Closing an energy window from both sides: 9 electrons in 8 orbitals of the radical [CH2]CNC with its C2–N bond stretched to 2.70 Å

The radical C₃H₈N (SMILES [CH2]CNC, with its heavy atoms numbered from the left), with its C2–N bond stretched from 1.45 to 2.70 Å. Bond lengths in Å: C1–C2 1.47; C1–H5 1.07. We keep 9 electrons in 8 atom-centred combinations of ROHF/6-31G orbitals of the doublet, and freeze the other 24. They are 1 = sp(C1→C2), 2 = sp(C2→C1), 3 = sp(C1→H5), 4 = s(H5), 5 = sp(C2→N), 6 = p(N→C2), 7 = sp(N), 8 = p(C1).

H = Σ h_pq E_pq + ½ Σ (pq|rs)(E_pq E_rs − δ_qr E_ps), where E_pq = a_p†a_q + b_p†b_q, and a and b annihilate up and down electrons. Our bounds are for this finite model, defined by these rounded integrals, with h_pq = h_qp, (pq|rs) = (qp|rs) = (rs|pq) and all others zero. Repulsion integrals under 5 were replaced by their mean field. All energies are in millihartree.
h11 = −3284, h22 = −3036, h33 = −3173, h44 = −2391, h55 = −2757, h66 = −2691, h77 = −2839, h88 = −2882, h12 = −499, h13 = −136, h14 = −80, h15 = 65, h17 = −2, h18 = 1, h23 = −18, h24 = −60, h25 = −68, h26 = 4, h27 = −2, h34 = −412, h35 = 93, h36 = −4, h37 = 2, h38 = 2, h45 = −10, h46 = −6, h47 = −3, h48 = −1, h57 = −22, h58 = −4, h67 = −142, h68 = 1
(11|11) = 806, (11|22) = 505, (11|33) = 643, (11|44) = 368, (11|55) = 355, (11|66) = 171, (11|77) = 160, (11|88) = 568, (22|22) = 809, (22|33) = 372, (22|44) = 251, (22|55) = 575, (22|66) = 212, (22|77) = 190, (22|88) = 366, (33|33) = 813, (33|44) = 502, (33|55) = 281, (33|66) = 150, (33|77) = 142, (33|88) = 574, (44|44) = 822, (44|55) = 206, (44|66) = 119, (44|77) = 114, (44|88) = 364, (55|55) = 598, (55|66) = 262, (55|77) = 230, (55|88) = 285, (66|66) = 673, (66|77) = 599, (66|88) = 157, (77|77) = 765, (77|88) = 149, (88|88) = 541
(12|12) = 14, (13|13) = 62, (14|14) = 8, (18|18) = 60, (23|23) = 6, (25|25) = 58, (34|34) = 13, (38|38) = 64, (48|48) = 5, (56|56) = 7, (67|67) = 65
(11|12) = 19, (11|13) = 16, (11|14) = 29, (11|15) = −29, (11|16) = −6, (11|34) = −23, (11|45) = −5, (11|56) = −9, (11|67) = 12, (22|12) = 19, (22|13) = 14, (22|14) = 19, (22|23) = −32, (22|24) = −7, (22|25) = 8, (22|34) = −9, (22|56) = −23, (22|57) = −6, (22|67) = 18, (33|12) = −8, (33|13) = 22, (33|14) = 5, (33|15) = −21, (33|16) = −7, (33|23) = 25, (33|25) = −7, (33|35) = 10, (33|56) = −6, (33|67) = 9, (44|13) = 15, (44|14) = −29, (44|15) = −11, (44|23) = 16, (44|25) = −9, (44|34) = 22, (44|45) = −5, (44|46) = −5, (44|67) = 6, (55|13) = 8, (55|14) = 13, (55|15) = 10, (55|23) = −22, (55|25) = 24, (55|34) = −5, (55|35) = 5, (55|56) = −12, (55|67) = 25, (66|14) = 6, (66|15) = 6, (66|23) = −6, (66|25) = 13, (66|56) = −14, (66|67) = 29, (77|14) = 5, (77|15) = 5, (77|23) = −5, (77|25) = 12, (77|56) = −17, (77|67) = 5, (88|13) = 7, (88|14) = 13, (88|15) = −17, (88|23) = 11, (88|34) = −8, (88|56) = −5, (88|67) = 10
(12|13) = 5, (13|14) = −6, (13|25) = −13, (13|34) = 5, (18|38) = 30, (23|25) = −5, (25|26) = −6, (38|48) = 5

We want a narrow window on the energy E of the lowest doublet. Is the lower bound or the trial state more at fault? The variational 2-RDM (two-electron reduced density matrix) lower bound, or bootstrap, is a semidefinite program. Its unknowns are the one- and two-body moments (expectation values), and it minimizes ⟨H⟩ under conditions that the true state meets. The moments that it finds, the minimizer, need not be those of any state. They can be taken real, and averaged over spin rotations. For an open shell, averaging over rotations makes the program smaller but the bound weaker. We start with the sum rules ⟨N⟩ = 9, ⟨E_pq N⟩ = 9⟨E_pq⟩ and ⟨S²⟩ = ¾, and with ⟨O†O⟩ ≥ 0 for every O that removes two electrons (the P condition), adds two (Q) or moves one (G). At each step we try further conditions, going on to larger ones, up to a limit, if none gains much. We shortlist them by their results, and from that list keep the cheapest that gains at least three quarters as much as the best. We then try some larger trial states, and take the smallest that would gain more than that condition did. As if full CI were out of reach, we allow at most 1999 coefficients.

For orbital 1, say, α1 = a1†a1, β1 = b1†b1, α1′ = 1 − α1, n1 = E11, q1 = n1 − 1, S1 is its spin, and s1 projects on single occupation. A configuration lists the number of electrons in each orbital. The upper bound comes from a cheap configuration-interaction (CI) trial state, here CI with a fixed number of electrons in each group of orbitals (2 in {1,2}, 2 in {3,4}, 2 in {5,6}, 2 in {7}, 1 in {8}), at −16504.564. Its main configurations, with their weights rounded down, are 11111121 28.6%, 11201121 12.6%, 20111121 10.6%, 02111121 10.1%, 11021121 7.8%, 02201121 5.0%. We pair the orbitals whose charges are most anticorrelated in the minimizer, and later add configurations in order of their gains in perturbation theory. Numbers are computed in floating point unless they are called proved. Proved bounds are rounded outwards. Unproved energies and gains can be off by 1 in their last digit, as we round them so that they add up. Working uses the printed numbers, an expectation value given without working uses the unrounded moments, and a 0 may be a small number rounded.

Step 1. P, Q and G give −16539.678, which leaves a gap of 35.114. We show a few of the moments, rounded, in units of 10⁻⁴. We mostly pick ones that differ a lot from the trial state's, or that a test below depends on.
moment | meaning | trial state | minimizer
S1·S2 | spin correlation of sp(C1→C2) and sp(C2→C1) | −4292 | −4369
S1·S8 | spin correlation of sp(C1→C2) and p(C1) | 302 | 506
S2·S8 | spin correlation of sp(C2→C1) and p(C1) | −323 | −551
S5·S8 | spin correlation of sp(C2→N) and p(C1) | −233 | −902
S6·S8 | spin correlation of p(N→C2) and p(C1) | 225 | 868
E53 | an electron from sp(C1→H5) to sp(C2→N) | 0 | −1796
E82E48 | electrons from sp(C2→C1) to p(C1) and from p(C1) to s(H5) | 0 | 656
Against the trial state, the minimizer changes the terms of H that move no electrons by −9.08. Among the others, it saves most on moving an electron from sp(C1→H5) to sp(C2→N) (−37.20).

Erdahl's T1 condition is ⟨O†O + OO†⟩ ≥ 0 for any sum O of products of three annihilators. The three-body terms cancel. T2 is like T1, but for products of a creator followed by two annihilators. The negative eigenvalues of the whole T1 matrix, over spin orbitals, add up to −2673 in those units, with most weight on products of the orbitals 128 (8%), 568 (8%), 348 (7%) and 125 (5%). Those of T2 add up to −11956, led by 6†56 (3%), 5†56 (2%), 8†12 (2%) and 8†56 (2%).

To find the numbered tests, we scan thousands of simple inequalities at the minimizer, and pick a few that it breaks, favouring short ones with a large estimated gain.

(1) An odd number of electrons in sp(C1→C2), sp(C2→C1) and p(C1) leaves a net spin. With Y = q1 + q2 + q8 and T = S1 + S2 + S8, Y + 2Tz is odd, so its square is at least 1, and averaging over rotations gives 3Y² + 4T² ≥ 3.
⟨Y²⟩ = ⟨3 − s1 − s2 − s8 + 2 q1q2 + 2 q1q8 + 2 q2q8⟩ = 30000 − 5858 − 5843 − 9971 + 2(−4128) + 2(−2) + 2(−4) = 60
⟨T²⟩ = ⟨¾ s1 + ¾ s2 + ¾ s8 + 2 S1·S2 + 2 S1·S8 + 2 S2·S8⟩ = ¾(5858) + ¾(5843) + ¾(9971) + 2(−4369) + 2(506) + 2(−551) = 7426
⟨3Y² + 4T² − 3⟩ = 3(60) + 4(7426) − 30000 = −116, which is impossible. The trial state gives 144. Mixing in 116/260 ≈ 45% of the trial state would repair it, so alone it can close at most that much of the gap.

(2) This tests the amplitude for moving an electron from sp(C2→C1) to s(H5) with the T1 operators u = a1a2b8, v = a1b2a8 and w = a1b4a8, writing (u,v) for ⟨u†v + vu†⟩.
(u,u) = ⟨α1α2β8 + α1′α2′β8′⟩ = ⟨¼ + ¼ q1q2 + ¼ q1q8 + ¼ q2q8 + ⅓ S1·S2 − ⅓ S1·S8 − ⅓ S2·S8⟩ = 2500 + ¼(−4128) + ¼(−2) + ¼(−4) + ⅓(−4369) − ⅓(506) − ⅓(−551) ≈ 25.2
(v,v) = ⟨α1β2α8 + α1′β2′α8′⟩ = ⟨¼ + ¼ q1q2 + ¼ q1q8 + ¼ q2q8 − ⅓ S1·S2 + ⅓ S1·S8 − ⅓ S2·S8⟩ = 2500 + ¼(−4128) + ¼(−2) + ¼(−4) − ⅓(−4369) + ⅓(506) − ⅓(−551) ≈ 3275
(w,w) = ⟨α1β4α8 + α1′β4′α8′⟩ = ⟨¼ + ¼ q1q4 + ¼ q1q8 + ¼ q4q8 − ⅓ S1·S4 + ⅓ S1·S8 − ⅓ S4·S8⟩ = 2500 + ¼(233) + ¼(−2) + ¼(3) − ⅓(−86) + ⅓(506) − ⅓(−439) ≈ 2902
(u,v) = ⟨−a2†b8†b2a8⟩ = ⟨⅔ S2·S8⟩ = ⅔(−551) ≈ −367
(u,w) = ⟨−a8†b4†b8a2⟩ = ⟨−⅙ E42 − ⅙ E42q8 − ⅓ E82E48⟩ = −⅙(91) − ⅙(16) − ⅓(656) = −236.5
(v,w) = ⟨−b4†b2 + b4†b2α1 + b4†b2α8⟩ = ⟨⅙ E42 + ⅓ E42q1 + ⅓ E42q8 + ⅙ E12E41 + ⅙ E82E48⟩ = ⅙(91) + ⅓(40) + ⅓(16) + ⅙(−201) + ⅙(656) ≈ 110
For O = 11u + v + w, (O,O) = 121(25.2) + 3275 + 2902 + 22(−367) + 22(−236.5) + 2(110) ≈ −3831, which is impossible. The trial state gives 3554. So alone it can close at most 3831/7385 ≈ 52% of the gap.

Braces limit O to some orbitals. Three sets in braces give the orbitals for each of O's three factors. We can ask that a few orbitals have a positive reduced density matrix, with only the electron numbers and spins that the other orbitals can complete. Its higher moments are new unknowns, shared with any other condition on those orbitals.
A condition's cost is its number of Lagrange multipliers: one for an equation or inequality, and r(r + 1)/2 for each spin block with r rows, which makes 6304 for P, Q and G. Its least eigenvalue is that of its matrix at the current minimizer, in the moments' units, with a row for each distinct product of operators. Its gain is the rise in the bound when we add it and solve again. A density matrix has a row for each allowed state. Higher moments are chosen to make the least eigenvalue as large as possible, even where kept conditions share them.
To search for good orbitals for a type of condition, we estimate the gains of many choices, solve with up to three of the most promising, and list the best. Other candidates may just take the orbitals of a numbered test. In all we solve with 10 conditions, and list 7.
condition | cost | least eigenvalue | gain
(2) alone | 1 | – | 0.502
(1) alone | 1 | – | 0.011
(1) for every choice of orbitals | 56 | – | 0.021
T2 on {1,2,8} | 423 | −44 | 0.505
T2 on {1,2,3,4,5,6}†{8}{1,2,4} | 837 | −81 | 1.843
T1 on {2,3}{1,2,3,8}{2,4,5,8} | 885 | −68 | 3.291
density matrix of {1,2,5,8} | 944 | −0.97 | 2.237
We keep T1 on {2,3}{1,2,3,8}{2,4,5,8}, and the gap falls to 31.823.

We can also lower the upper bound. The trial state has 76 coefficients, one for each spin-adapted configuration, and we try some with more.
trial state | coefficients | fall in energy
the same CI with 11210121, 11102121, 11012121, 11120121, 02210121, 20210121, 20012121 and 12110121 added | 107 | 7.831
CI with at most one singly occupied orbital | 280 | −1703.412
CISD (up to two electrons moved from 11111121) | 1372 | −17.299
CI with at most three singly occupied orbitals | 1400 | −697.031
We move to the same CI with 11210121, 11102121, 11012121, 11120121, 02210121, 20210121, 20012121 and 12110121 added, at −16512.395, and the gap falls to 23.992.

Step 2.
moment | meaning | trial state | minimizer
S5·S8 | spin correlation of sp(C2→N) and p(C1) | −327 | −783
S6·S8 | spin correlation of p(N→C2) and p(C1) | 316 | 828
E53 | an electron from sp(C1→H5) to sp(C2→N) | −667 | −1801
E12E53 | electrons from sp(C2→C1) to sp(C1→C2) and from sp(C1→H5) to sp(C2→N) | −730 | −2160
E52E13 | electrons from sp(C2→C1) to sp(C2→N) and from sp(C1→H5) to sp(C1→C2) | 376 | 1016

The negative eigenvalues of T1 add up to −2202, led by 568 (14%), 128 (6%), 125 (5%) and 126 (4%). Those of T2 add up to −8851, led by 8†56 (3%), 6†68 (3%), 6†56 (3%) and 5†56 (2%).

(3) This tests the amplitude for moving two electrons from sp(C2→C1) and sp(C1→H5) to sp(C1→C2) and sp(C2→N) with the T1 operators u = a2a3a4 and v = a1a4a5.
(u,u) = ⟨α2α3α4 + α2′α3′α4′⟩ = ⟨¼ + ¼ q2q3 + ¼ q2q4 + ¼ q3q4 + ⅓ S2·S3 + ⅓ S2·S4 + ⅓ S3·S4⟩ = 2500 + ¼(274) + ¼(−201) + ¼(−3985) + ⅓(−117) + ⅓(104) + ⅓(−4246) ≈ 102
(v,v) = ⟨α1α4α5 + α1′α4′α5′⟩ = ⟨¼ + ¼ q1q4 + ¼ q1q5 + ¼ q4q5 + ⅓ S1·S4 + ⅓ S1·S5 + ⅓ S4·S5⟩ = 2500 + ¼(197) + ¼(229) + ¼(68) + ⅓(−115) + ⅓(−370) + ⅓(225) ≈ 2537
(u,v) = ⟨−a1†a5†a3a2⟩ = ⟨−⅙ E12E53 + ⅙ E52E13⟩ = −⅙(−2160) + ⅙(1016) ≈ 529
For O = 5u − v, (O,O) = 25(102) + 2537 − 10(529) = −203, which is impossible. The trial state gives 1447.

We solve with 14 conditions, and list 9.
condition | cost | least eigenvalue | gain
(3) with any coefficients | 3 | −7.8 | 0.117
T1 on {4}{1,2}{3,5} | 46 | −8.1 | 0.130
T2 on {5,6,8} | 423 | −176 | 0.063
T1 on {1,2,4}{1,3,4,5}{2,3,4,5} | 796 | −24 | 1.441
density matrix of {1,2,5,8} | 944 | −0.52 | 1.187
T2 on {1,5,6,8}†{1,2}{2,5,6} | 1200 | −41 | 0.362
density matrices of {1,2,3,5} and {1,2,5,8} | 1888 | −0.57 | 2.006
T2 on {1,2,5,6} | 2380 | −42 | 0.383
T1 on {1,2,3,4,5,6} | 2695 | −51 | 2.617
We keep the density matrices of {1,2,3,5} and {1,2,5,8}, and the gap falls to 21.986.

trial state | coefficients | fall in energy
the same CI with 20102121, 02120121 and 20120121 added | 113 | 4.301
the same CI with 20102121, 02120121, 20120121, 02012121, 02102121, 11101221, 11011221 and 12101121 added | 132 | 7.822
multireference CISD (up to two electrons moved from 11111121 or 11201121) | 1482 | −2.241
multireference CISD (up to two electrons moved from 11111121, 11201121 or 20111121) | 1580 | 5.808
We move to the same CI with 20102121, 02120121 and 20120121 added, at −16516.696, and the gap falls to 17.685.

Step 3.
moment | meaning | trial state | minimizer
q6q8 | excess electrons in p(N→C2) times excess electrons in p(C1) | 0 | −14
S5·S8 | spin correlation of sp(C2→N) and p(C1) | −305 | −840
S6·S8 | spin correlation of p(N→C2) and p(C1) | 296 | 858
E53 | an electron from sp(C1→H5) to sp(C2→N) | −1030 | −1830
E65q8 | an electron from sp(C2→N) to p(N→C2), times excess electrons in p(C1) | 0 | −175
Against the trial state, the minimizer changes the terms of H that move no electrons by −0.67. Among the others, it saves most on moving an electron from sp(C1→H5) to sp(C2→N) (−16.73).

The negative eigenvalues of T1 add up to −2280, led by 568 (13%), 125 (6%), 126 (5%) and 348 (5%). Those of T2 add up to −8572, led by 8†56 (3%), 6†56 (3%), 6†68 (3%) and 5†56 (3%).

(4) This tests the amplitude for moving an electron from sp(C2→N) to p(N→C2) with the T1 operators u = a5a8b8 and v = a6a8b8.
(u,u) = ⟨α5α8β8 + α5′α8′β8′⟩ = ⟨½ − ½ s8 + ½ q5q8⟩ = 5000 − ½(9968) + ½(0) = 16
(v,v) = ⟨α6α8β8 + α6′α8′β8′⟩ = ⟨½ − ½ s8 + ½ q6q8⟩ = 5000 − ½(9968) + ½(−14) = 9
(u,v) = ⟨−a6†a5 + a6†a5α8 + a6†a5β8⟩ = ⟨½ E65q8⟩ = ½(−175) = −87.5
For O = u + v, (O,O) = 16 + 9 + 2(−87.5) = −150, which is impossible. The trial state gives 0.

Three-positivity is ⟨O†O⟩ ≥ 0 for every O with terms of degree one and three, with the three-body moments as new unknowns.
We solve with 11 conditions, and list 7.
condition | cost | least eigenvalue | gain
(4) alone | 1 | – | 0.113
(4) for every choice of orbitals | 168 | – | 0.147
density matrix of {2,3,4,5} | 944 | −0.49 | 1.157
three-positivity on {3,4,5} | 1094 | −6.5 | 0.152
T2 on {3,4,5,8} | 2380 | −21 | 0.321
T1 on {1,2,3,4,5,6} | 2695 | −58 | 1.749
T2 on {5,6}†{1,3,4,5,8}{2,3,4,5,6} | 4144 | −203 | 0.416
We keep T1 on {1,2,3,4,5,6}, and the gap falls to 15.936.

trial state | coefficients | fall in energy
the same CI with 02102121, 02012121 and 11101221 added | 122 | 2.839
the same CI with 02102121, 02012121, 11101221, 11011221, 21110121, 12020121, 12101121 and 12200121 added | 141 | 4.459
multireference CISD (up to two electrons moved from 11111121, 11201121 or 20111121) | 1580 | 1.507
We move to the same CI with 02102121, 02012121 and 11101221 added, at −16519.535, and the gap falls to 13.097.

Step 4.
moment | meaning | trial state | minimizer
S5·S8 | spin correlation of sp(C2→N) and p(C1) | −304 | −810
S6·S8 | spin correlation of p(N→C2) and p(C1) | 296 | 847
E53 | an electron from sp(C1→H5) to sp(C2→N) | −1313 | −1746
E54q8 | an electron from s(H5) to sp(C2→N), times excess electrons in p(C1) | 0 | −27
E65q8 | an electron from sp(C2→N) to p(N→C2), times excess electrons in p(C1) | 0 | −48

The negative eigenvalues of T1 add up to −1077, led by 568 (25%), 348 (7%), 128 (7%) and 688 (4%). Those of T2 add up to −4666, led by 8†56 (6%), 6†68 (5%), 6†56 (5%) and 5†56 (4%).

(5) This tests the amplitude for moving an electron from sp(C2→N) to p(N→C2) with the T1 operators u = a4a8b8, v = a5a8b8 and w = a6a8b8.
(u,u) = ⟨α4α8β8 + α4′α8′β8′⟩ = ⟨½ − ½ s8 + ½ q4q8⟩ = 5000 − ½(9973) + ½(−4) = 11.5
(v,v) = ⟨α5α8β8 + α5′α8′β8′⟩ = ⟨½ − ½ s8 + ½ q5q8⟩ = 5000 − ½(9973) + ½(−6) = 10.5
(w,w) = ⟨α6α8β8 + α6′α8′β8′⟩ = ⟨½ − ½ s8 + ½ q6q8⟩ = 5000 − ½(9973) + ½(−7) = 10
(u,v) = ⟨−a5†a4 + a5†a4α8 + a5†a4β8⟩ = ⟨½ E54q8⟩ = ½(−27) = −13.5
(u,w) = ⟨−a6†a4 + a6†a4α8 + a6†a4β8⟩ = ⟨½ E64q8⟩ = ½(−4) = −2
(v,w) = ⟨−a6†a5 + a6†a5α8 + a6†a5β8⟩ = ⟨½ E65q8⟩ = ½(−48) = −24
For O = u + v + w, (O,O) = 11.5 + 10.5 + 10 + 2(−13.5) + 2(−2) + 2(−24) = −47, which is impossible. The trial state gives 0.

We solve with 16 conditions, and list 9. From a long list like this one we also drop some at random, but never the best of all.
condition | cost | least eigenvalue | gain
(5) alone | 1 | – | 0.036
(5) with any coefficients | 6 | −18 | 0.051
T2 on {2,3,4,5,6}†{8}{3,5,6,8} | 750 | −195 | 0.134
density matrix of {2,3,4,5} | 944 | −0.17 | 0.440
T1 on {8}{1,3,6,7,8}{1,2,4,5,6,7} | 1206 | −140 | 0.682
T2 on {4,5,6,8} | 2380 | −233 | 0.158
T1 on {1,2,3,4,5,7,8} | 6958 | −32 | 0.700
T1 on {2,4,5}{1,2,3,5,6,7,8}{1,3,4,5,6,7,8} | 9337 | −137 | 1.111
T2 on {2,3,4,5,8}†{3,4,5}{1,3,4,6,8} | 10345 | −98 | 0.425
We keep T1 on {2,4,5}{1,2,3,5,6,7,8}{1,3,4,5,6,7,8}, and the gap falls to 11.986.

trial state | coefficients | fall in energy
the same CI with 11011221, 02101221 and 20101221 added | 131 | 1.285
the same CI with 11011221, 02101221, 20101221, 21110121, 12020121, 12200121, 12101121 and 11211021 added | 150 | 2.609
We move to the same CI with 11011221, 02101221 and 20101221 added, at −16520.820, and the gap falls to 10.701.

We stop here, at our limit of four steps.

T2′ extends T2 by letting each of its two squares add its own single annihilators, on any of the same orbitals, to O.
These four additions cost 14805. Leaving out each addition in turn would lose 0.000, 0.959, 0.175 and 1.111. So T1 on {2,3}{1,2,3,8}{2,4,5,8} could now be dropped. For comparison, with the last trial state, P, Q and G would leave 11.351 with all of T1 at a cost of 15792, or 7.929 with all of T2′ at a cost of 164856.

For the member of the multiplet with Sz = S, which S₊ annihilates, instead of the average over rotations, P, Q and G alone would cost 18200 and leave an energy gap of 14.422.

For the conditions that we kept, the Lagrange multipliers write H as a constant plus terms with nonnegative expectation values (a sum-of-squares certificate, too long to print). Rounding them and the trial state, checking in exact arithmetic and rounding the result outwards proves −16531.521 ≤ E ≤ −16520.820.
Evaluating the certificate in the trial state shows where the remaining gap is, rounded so as to add up: 0.125 in P, 1.005 in Q, 3.013 in G, 0.008 in T1 on {2,3}{1,2,3,8}{2,4,5,8}, 1.391 in the density matrices of {1,2,3,5} and {1,2,5,8}, 1.155 in T1 on {1,2,3,4,5,6} and 4.004 in T1 on {2,4,5}{1,2,3,5,6,7,8}{1,3,4,5,6,7,8}. Full CI, which is affordable here, gives −16528.501, so 7.681 of the gap is the trial state's own error.